Ground-state phase diagram of the Ising model on the triangular lattice

The infinite triangular lattice consists of the integer points (x, y), with metric R² = x² + xy + y². Each site has a spin σ = ±1, and H = Σ J σᵢσⱼ, counting each pair once, with couplings labelled by symmetry class.

class | R² | example | pairs per site
1 | 1 | (0,0) to (1,0) | 3
3 | 4 | (0,0) to (2,0) | 3
5 | 9 | (0,0) to (3,0) | 3

Bound the ground-state energy per site, E₀, for all real J₁, J₃ and J₅.

With spatial averages C = ⟨σᵢσⱼ⟩, the energy per site is E = 3J₁C₁ + 3J₃C₃ + 3J₅C₅. An inequality that holds in every state of a small cluster can be averaged over all the cluster's symmetry images. That makes it a linear constraint on these moments in any configuration, periodic or not. Below, a, b, c, … are the values on a cluster's sites, in order, and brackets give the classes of their pairs.

On the straight row a (0,0), b (1,0), c (2,0) [ab, bc in class 1; ac in 3], ⟨(a−b+c)²⟩ = 3 − 4C₁ + 2C₃ ≥ 1, as the sum is odd, so L₁ = 1 − 2C₁ + C₃ ≥ 0.
On the straight row a (0,0), b (1,0), c (3,0) [ab in 1; bc in 3; ac in 5], (a−b+c)² ≥ 1 gives L₂ = 1 − C₁ − C₃ + C₅ ≥ 0.
On the sites of L₂, (b+c−a)² ≥ 1 gives L₃ = 1 − C₁ + C₃ − C₅ ≥ 0.
On (0,0), (3,0), (0,3) [all pairs in class 5], (a+b+c)² ≥ 1 gives L₄ = 1 + 3C₅ ≥ 0.
On (0,0), (2,0), (0,2) [all pairs in class 3], (a+b+c)² ≥ 1 gives L₅ = 1 + 3C₃ ≥ 0.
On the sites of L₂, (a+b−c)² ≥ 1 gives L₆ = 1 + C₁ − C₃ − C₅ ≥ 0.
On (0,0), (1,0), (0,1) [all pairs in class 1], (a+b+c)² ≥ 1 gives L₇ = 1 + 3C₁ ≥ 0.

These enclose a polytope with 7 vertices. As E is linear, its least value at a vertex bounds E₀ from below.

vertex | k with Lₖ = 0 | C₁ | C₃ | C₅ | E
I | 1, 2, 3, 6 | 1 | 1 | 1 | 3J₁ + 3J₃ + 3J₅
II | 2, 4, 6, 7 | −1/3 | 1 | −1/3 | 3J₃ − J₁ − J₅
III | 3, 5, 6, 7 | −1/3 | −1/3 | 1 | 3J₅ − J₁ − J₃
IV | 1, 3, 5 | 1/3 | −1/3 | 1/3 | J₁ − J₃ + J₅
V | 4, 5, 7 | −1/3 | −1/3 | −1/3 | −J₁ − J₃ − J₅
VI | 1, 2, 4 | 5/9 | 1/9 | −1/3 | (5J₁ + J₃ − 3J₅)/3
VII | 1, 4, 5 | 1/3 | −1/3 | −1/3 | J₁ − J₃ − J₅

Periodic structures realize these:
I: σ = +1 everywhere.
II: σ = −1 only where y ≡ 0 mod 2 (2-site cell).
III: σ = −1 only where x − y ≡ 0 mod 3 (3-site √3×√3 cell).
IV: σ = −1 only where y ≡ 0, 1 mod 4 (4-site cell).
V: σ = −1 only where x − y ≡ 0, 1 mod 4 (4-site cell).
VI: σ = −1 only where y ≡ 0, 1, 2 mod 6 (6-site cell).
VII: σ = −1 only where x − y ≡ 0, 1, 2, 3 mod 8 (8-site cell).

As all 7 are realized, the bound is always exact. A realized vertex is a ground state wherever no adjacent vertex (in brackets) is lower:
I: J₁ + J₅ ≤ 0 (II), J₁ + J₃ ≤ 0 (III), J₁ + 2J₃ + J₅ ≤ 0 (IV), J₁ + 2J₃ + 3J₅ ≤ 0 (VI).
II: J₁ + J₅ ≥ 0 (I), J₅ ≥ J₃ (III), J₃ ≤ 0 (V), J₁ ≥ J₃ (VI).
III: J₁ + J₃ ≥ 0 (I), J₃ ≥ J₅ (II), J₁ ≥ J₅ (IV), J₅ ≤ 0 (V).
IV: J₁ + 2J₃ + J₅ ≥ 0 (I), J₅ ≥ J₁ (III), J₅ ≤ 0 (VII).
V: J₃ ≥ 0 (II), J₅ ≥ 0 (III), J₁ ≥ 0 (VII).
VI: J₁ + 2J₃ + 3J₅ ≥ 0 (I), J₃ ≥ J₁ (II), J₁ + 2J₃ ≤ 0 (VII).
VII: J₅ ≥ 0 (IV), J₁ ≤ 0 (V), J₁ + 2J₃ ≥ 0 (VI).

The last table starts from the box in which each moment has its own range, and admits the Lₖ by cluster size. It counts the region's vertices and those that a structure realizes. The searches whose results were kept took 0.8 s.

inequalities | vertices | realized | relative volume
none | 8 | 1 | 7.84
up to 3 sites | 7 | 7 | 1.00